The 5gσ level of an electron and the charges 5 and −2 at R = 2 bohr

An electron in ℝ³ has H = −½Δ − 5/r_A + 2/r_B in atomic units, with A and B fixed 2 apart. In ξ = (r_A+r_B)/2 and η = (r_B−r_A)/2, 5gσ has axial angular momentum m = 0, no node in ξ and 4 nodes in η. We enclose the 5gσ eigenvalue E.

Bounds are rounded outwards (lower ones down, upper ones up). Gaps and percentages come from the printed numbers, unless stated otherwise.

At R = 0 the level is the 5g state of charge 3, at −9/50. At large R, 5gσ becomes A's n = 5 parabolic state with n₁ = 0, n₂ = 4, at −1/2. The united-atom series −9/50 + (4/1925)R² estimates −0.17169, without proof.

With E = −(1/2)p², 2r_Ar_B(H−E) splits into
X = −∂(ξ²−1)∂ + p²(ξ²−1) − 6ξ on ξ > 1 and Y = −∂(1−η²)∂ + p²(1−η²) − 14η on |η| < 1.
Let α be X's lowest eigenvalue, and β Y's fifth. Both grow with p, and they cancel at the p of 5gσ. So any p and λ with α ≥ λ ≥ −β prove E ≥ −(1/2)p², and the reverse inequalities prove the reverse.

For a lower bound take p = 0.588 and λ = −21.4, and put ν = 6/2p = 250/49 and x = 1.176(ξ−1). Expand in Laguerre functions, f = e^(−x/2) Σ cₖLₖ(x). X is the diagonal 2.352(k+1/2) − ν(ν−1) − 6, plus D†D with D = x d/dx + x/2 − 201/49. D†D is a sum of squares that link neighbouring k. Dropping the squares that reach k ≥ 4 can only lower X + 21.4. It leaves a diagonal tail ≥ 5.05 and this form, exact in the proof and rounded here:
−4.353c₀² − 2.001c₁² + 0.3512c₂² + 2.703c₃² + (4.102c₀ + c₁)² + (3.102c₁ + 2c₂)² + (2.102c₂ + 3c₃)².
Gaussian elimination, here and below on the exact form, gives the pivots 12.5 (c₀), 7.27 (c₁), 3.48 (c₂), 0.268 (c₃). Each negative one counts an eigenvalue under λ, and with no negative pivot, α ≥ −21.4.

On series Σ (2l+1)uₗPₗ(η) of Legendre polynomials, Y − 21.4 has the form Σ [(2l+1)(l²+l−35.4)uₗ² + 14(l+1)(uₗ−uₗ₊₁)² + 0.345744(l+1)(l+2)(uₗ−uₗ₊₂)²/(2l+3)]. Dropping the squares that reach l ≥ 8 leaves a tail ≥ 36.6 and this symmetric 8×8 band matrix:
l | diagonal | to l+1 | to l+2 | pivot
0 | −21.17 | −14 | −0.2305 | −21.2
1 | −57.79 | −28 | −0.4149 | −48.5
2 | −76.18 | −42 | −0.5927 | −60.2
3 | −64.62 | −56 | −0.7683 | −35.6
4 | −11.06 | −70 | −0.9429 | 75.6
5 | 96.49 | −84 | −1.117 | 33.9
6 | 268.7 | −98 | – | 56.5
7 | 408.1 | – | – | 228
With 4 negative pivots, β ≥ 21.4 and E ≥ −(1/2)(0.588)² ≥ −0.1729.

For an upper bound keep every square, but set the coefficients with k ≥ 4 or l ≥ 8 to zero, which can only raise α and β. At p = 0.582, λ = −21.6 and ν = 500/97, X + 21.6 gives
−4.652c₀² − 2.324c₁² + 0.004334c₂² + 2.332c₃² + (4.155c₀ + c₁)² + (3.155c₁ + 2c₂)² + (2.155c₂ + 3c₃)² + (1.155c₃)²,
which is about −0.49 at (c₀, c₁, c₂, c₃) = (1, −3, 4, −2), so α < −21.6. Y − 21.6 gives Σ [(2l+1)(l²+l−35.6)uₗ² + 14(l+1)(uₗ−uₗ₊₁)² + 0.338724(l+1)(l+2)(uₗ−uₗ₊₂)²/(2l+3)]:
l | diagonal | to l+1 | to l+2 | pivot
0 | −21.37 | −14 | −0.2258 | −21.4
1 | −58.39 | −28 | −0.4065 | −49.2
2 | −77.19 | −42 | −0.5807 | −61.4
3 | −66.04 | −56 | −0.7527 | −37.6
4 | −12.90 | −70 | −0.9238 | 69.3
5 | 94.25 | −84 | −1.094 | 25.7
6 | 267.4 | −98 | – | −12.7
7 | 518.5 | – | – | 1332
With 5 negative pivots, β < 21.6 and E < −0.1693.

Keeping N Laguerre and L Legendre terms, and tuning p, gives these bounds on E. The spreads are the distances between the two bounds on α, and on β, at the true p.
N | L | α spread | β spread | lower | upper | gap/(−E) | time
0 | 0 | – | – | −0.915 | none | – | 7 ms
2 | 6 | 8 | 2 | −0.203 | −0.095 | 63% | 20 ms
3 | 8 | 2 | 0.02 | −0.176 | −0.156 | 12% | 10 ms
4 | 8 | 0.2 | 0.02 | −0.1719 | −0.1704 | 0.88% | 20 ms
5 | 10 | 0.0001 | 7×10⁻⁶ | −0.17139860 | −0.17139783 | 0.00045% | 20 ms
6 | 10 | 2×10⁻⁶ | 7×10⁻⁶ | −0.171398441 | −0.171398373 | 4.0×10⁻⁵% | 10 ms
8 | 12 | 1×10⁻⁸ | 5×10⁻¹⁰ | −0.171398385981 | −0.171398385904 | 4.5×10⁻⁸% | 8 ms
The first row, with no squares, solves 2p + 3/p − 9/p² = 0. With long cuts but one whole group of squares omitted, the bound is −0.579 without 14(1−η) (238% too low), −0.210 without D†D (23% too low) and −0.1726 without p²(1−η²) (0.70% too low). The estimate −0.17169 was 0.17% too low.

Uncertified, the eigenfunctions of X and Y for 5gσ have ⟨ξ⟩ = 7.886, ⟨ξ²⟩ = 68.87, ⟨η⟩ = −0.208 and ⟨η²⟩ = 0.546. So ⟨1/r_A⟩ = (7.886 − 0.208)/(68.87 − 0.546) = 0.112, ⟨1/r_B⟩ = (7.886 + 0.208)/(68.87 − 0.546) = 0.118. Their unrounded values give ⟨−½Δ⟩ = 0.153 and, by the virial theorem, dE/dR = 0.0090.

Changing the number of ξ nodes from 0, cuts that reach a gap of 0.01% before rounding give:
level | ξ, η nodes | p | N | L | E
5gσ | 0, 4 | 0.59 | 5 | 9 | [−0.17141, −0.17139]
6gσ | 1, 4 | 0.49 | 8 | 9 | [−0.11998, −0.11997]
7gσ | 2, 4 | 0.42 | 17 | 9 | [−0.088655, −0.088653]
8gσ | 3, 4 | 0.37 | 29 | 9 | [−0.068171, −0.068170]
9gσ | 4, 4 | 0.33 | 45 | 9 | [−0.054047, −0.054045]
Written as −9/(2(n−δ)²), their midpoints have the quantum defects δ ≈ −0.124, −0.124, −0.125, −0.125 and −0.125.